Rabi-coupled bosons on the ruby lattice at filling 1/2

Each site of the infinite ruby lattice (the 3.4.6.4 tiling) holds any number of bosons a and b, with n = n_a + n_b. A site has 2 hexagon bonds and 2 triangle bonds.
H = −Σ_hexagon K_ij − ½ Σ_triangle K_ij + Σ u_i, with K_ij = a_i†a_j + b_i†b_j + h.c. and u = 3n_a(n_a − 1) + 3n_b(n_b − 1) − 3(a†b + b†a).
Bound e, the lowest energy per site at mean density ⟨n⟩ = 1/2.

Bounds and percentage ranges are rounded outwards (lower ends down, upper ends up). Gaps and other percentages come from the printed numbers.

Anderson's bound writes H as a sum of overlapping cluster Hamiltonians h, each at least its lowest level. A chemical potential handles the density: replacing u by v = u + 5n shifts e by 2.5. Each h conserves N = Σ n, so small N can be diagonalized (levels at or near the minimum are rounded down, to certified floors). For the tail of large N, h is bounded by a sum of one-site floors, since ±K_ij ≤ n_i + n_j, and minimizing over the composition, with a†b + b†a ≤ n, gives u ≥ (3/2)n² − 6n.
A hexagon bond has h = −K₁₂ + (1/3)(v₁ + v₂). On |b, b⟩, |a, b⟩, |a, a⟩, |b², 0⟩, |ab, 0⟩, |a², 0⟩ (symmetrized) it is [10/3, −√2, 0, −2, 0, 0; −√2, 10/3, −√2, 0, −2, 0; 0, −√2, 10/3, 0, 0, −2; −2, 0, 0, 16/3, −√2, 0; 0, −2, 0, −√2, 10/3, −√2; 0, 0, −2, 0, −√2, 16/3]. For N = 0…4 the lowest levels are 0, −0.3334, −0.294, 0.159, 1.053. For whole n the floor is 0.5n² − (4/3)n ≥ n − 8/3 on each end, so h ≥ N − 16/3, which is at least −0.3334 from N = 5 on.
A triangle bond has 1/2 times the h of a hexagon bond.
So e ≥ −2.5 − 0.3334 − 0.1667 ≥ −3.001.

For the star of bonds around a site, let h be 0.55u + 2.77n at the centre, plus the mean of 0.29u + 1.61n − K over its 2 hexagon neighbours, plus the mean of 0.16u + 0.81n − 0.5K over its 2 triangle neighbours. For N = 0…6 the lowest levels are 0, −0.172, −0.247, −0.2493, −0.186, −0.058, 0.135, and none is below 0.394 from there to N = 13. For whole n the floor is 0.825n² − 2.03n ≥ 0.6n − 1.96 on the centre, 0.2175n² − 0.565n ≥ 0.6n − 1.5375 on each of 2 tips and 0.12n² − 0.325n ≥ 0.6n − 1.78 on each of 2 tips, so h ≥ 0.6N − 8.595, which is at least −0.195 from N = 14 on. The stars add up to H with u replaced by u + 5.19n, so e ≥ −2.595 − 0.2493 ≥ −2.845.

Trial states bound e from above. The best Gutzwiller product of one-site states that was found has probabilities P(0), P(1), … ≈ 0.566, 0.372, 0.059, 0.003, <0.001, … with |⟨a⟩| = 0.49 and |⟨b⟩| = 0.49. From its unrounded amplitudes, on-site energy −1.332 and hopping −1.4317 give e ≤ −2.763. Products of clusters of 2 sites, holding 1/2 of the hexagon bonds, give −2.769. Those of 3 sites, holding 2/3 of the hexagon bonds, give −2.772.

In the table, a cluster's bonds first have equal weights within a class, each with its share of its ends. Then each u, n and bond gets its own weight. The chemical potential is optimized for every entry. Sectors up to the listed N (lower for a row's smaller clusters) are certified one by one, on symmetric states, which hold the lowest level by Perron–Frobenius. A star's rim is the bonds among its tips. Gaps from the reweighted bounds to −2.772 are relative to T = 1.43, the size of the hopping energy in the cluster product.
clusters | sites | N ≤ | states in the largest sector | e ≥ (equal) | e ≥ (reweighted) | gap | seconds
bonds | 2, 2 | 18 | 670 | −3.001 | −3.001 | 16% | 0.6
pairs of adjacent bonds of one class | 3, 3 | 8 | 671 | −2.887 | −2.887 | 8.0% | 0.6
triangles + hexagon bonds | 3, 2 | 8 | 242 | −2.962 | −2.918 | 10% | 0.3
4-rings | 4 | 10 | 4904 | −2.880 | −2.880 | 7.6% | 0.5
stars | 5 | 13 | 138644 | −2.845 | −2.844 | 5.0% | 34
stars with their rims | 5 | 13 | 138644 | −2.848 | −2.844 | 5.0% | 39

Once averaged over the lattice's symmetries, a state has the same ⟨n⟩, ⟨u⟩ and ⟨K⟩ throughout each class, and reweighting exploits that. The optimum of the equally weighted stars has these uncertified averages:
part | averages | its best share of the class's u or K
α: 1 site of degree 4 | ⟨n⟩ = 0.51, ⟨u⟩ = −1.41 | 0.55
β: 2 sites of degree 1 | ⟨n⟩ = 0.50, ⟨u⟩ = −1.40 | 0.29
γ: 2 sites of degree 1 | ⟨n⟩ = 0.46, ⟨u⟩ = −1.29 | 0.16
2 hexagon bonds α–β | ⟨K⟩ = 0.99 | 1.00
2 triangle bonds α–γ | ⟨K⟩ = 0.94 | 1.00
After reweighting, ⟨u⟩ = −1.38 on sites, ⟨K⟩ = 0.98 on hexagon bonds and ⟨K⟩ = 0.96 on triangle bonds. Leaving the weights of n or of u unoptimized gives −2.844 or −2.844. With all weights free, also making equivalent sites agree on every P(n) up to n = 4 adds nothing visible. At the reweighted optimum (−2.844) the 5-site cluster has N = 2 and 3 with weights 0.50 and 0.50, and P(n) ≈ 0.547, 0.406, 0.046, 0.001, <0.001, … on a site of degree 4, against 0.563, 0.377, 0.057, 0.003, <0.001, … in the cluster product. Thus −2.844 ≤ e ≤ −2.772, and the Gutzwiller bound is too high by 0.62% to 5.7% of T.

With the hopping scaled by s, using reweighted 4-rings:
s | e ≥ | Gutzwiller e ≤
1/4 | −1.812 | −1.745
1/2 | −2.157 | −2.064
3/4 | −2.516 | −2.409
5/4 | −3.248 | −3.123
3/2 | −3.618 | −3.487
2 | −4.360 | −4.220
As e is concave in s, the true hopping energy at s = 1 is at least (−4.36 + 2.772)/1 = −1.588 and at most (−2.772 + 1.812)/0.75 = −1.28.